Relaxation rate of a birth–death process with stimulated and spontaneous emission

A count n = 0, 1, 2, … rises by one at rate b(n) = 4(n + 1) (stimulated and spontaneous emission) and falls by one at rate d(n) = n(n + 3) + 4n²/(n² + 9) (recombination with an excess partner + sigmoidal predation). Bound the generator's gap Δ, with no cut-off on n.

Bounds are rounded outwards (lower ones down, upper ones up). Percentages come from the printed bounds.

For any observable f, the differences f(n+1) − f(n) decay under a tridiagonal matrix whose row n is −d(n), a(n) = b(n) + d(n+1), −b(n+1). Constants drop out, so its lowest level is Δ. A positive trial vector with successive ratios v(n) gives Chen's Barta-type bound Δ ≥ inf κ(n), κ = a(n) − d(n)/v(n−1) − b(n+1)v(n).
With v = 1, κ = (2n⁵ + 4n⁴ + 38n³ + 36n² + 252n + 36)/[(n² + 9)(n² + 2n + 10)], and runs 0.4, 184/65, 62/13, 6.56, 8.38, 872/85, …. Its least value is at n = 0, so Δ ≥ 2/5.

From π(n+1)/π(n) = b(n)/d(n+1), the equilibrium π runs 0.30, 0.27, 0.20, 0.12, 0.062, 0.029, 0.012, 0.0046, …, with median 1. Hardy's inequality gives Δ ≥ 1/(4B), where B is the largest product of a tail's probability and the resistance Σ1/(πb) between it and the median. From the unrounded π, the largest on each side are 1/b(0) = 1/4 for n = 0 and 0.227 × 0.880 for n ≥ 3. So Δ ≥ 1/(4 × 0.25) ≥ 1.00.

To force κ ≥ x, take p(n) = b(n+1)v(n) from the pivots p(n) = a(n) − x − b(n)d(n)/p(n−1). Long values of b, d and a are shown to five digits, but used unrounded:
n | b | d | a | p at x = 3.7, rounded down | at 3.71, up
0 | 4 | 0 | 8.4 | 4.7 | 4.69
1 | 8 | 4.4 | 250/13 | 8.041 | 8.016
2 | 12 | 146/13 | 32 | 11.53 | 11.48
3 | 16 | 20 | 46.56 | 15.1 | 14.98
4 | 20 | 30.56 | 1070/17 | 18.76 | 18.44
5 | 24 | 730/17 | 81.2 | 22.56 | 21.61
6 | 28 | 57.2 | 2940/29 | 26.68 | 23.56
7 | 32 | 2128/29 | 9016/73 | 31.79 | 20.14
8 | 36 | 6680/73 | 147.6 | 40.27 | −19.67
9 | 40 | 111.6 | 173.67 | – | –
As p(8) ≥ b(9), continue with v = 1. Then κ(9 + j) − 3.7 ≥ (20j⁵ + 903j⁴ + 16614j³ + 155177j² + 734886j + 1409670)/[10(j² + 18j + 90)(j² + 20j + 109)] ≥ 0, so Δ ≥ 3.7. The pivot −19.67 shows that a finite block has a level at or below 3.71, so Δ ≤ 3.71.

The same two tests, with x optimized:
pivots kept | tail v | Δ ≥ | Δ ≤ | width over the best upper bound | seconds
2 | 1 | 1.85 | 5.79 | 106% | 0.2
4 | 1 | 3.30 | 4.20 | 24% | 0.2
6 | 1 | 3.652 | 3.800 | 4.0% | 0.2
7 | 1 | 3.687 | 3.741 | 1.5% | 0.2
9 | 1 | 3.7020 | 3.7076 | 0.15% | 0.2
11 | 1 | 3.70326 | 3.70368 | 0.011% | 0.2
13 | 1 | 3.70333 | 3.70337 | 0.0011% | 0.2

So 3.70333 ≤ Δ ≤ 3.70337, a width of 0.0011% of the upper bound. Hardy reaches 27% of that bound, and v = 1 reaches 11%. The test function n has ⟨b⟩/Var n ≈ 10.1/2.29, about 1.19 times that bound (uncertified).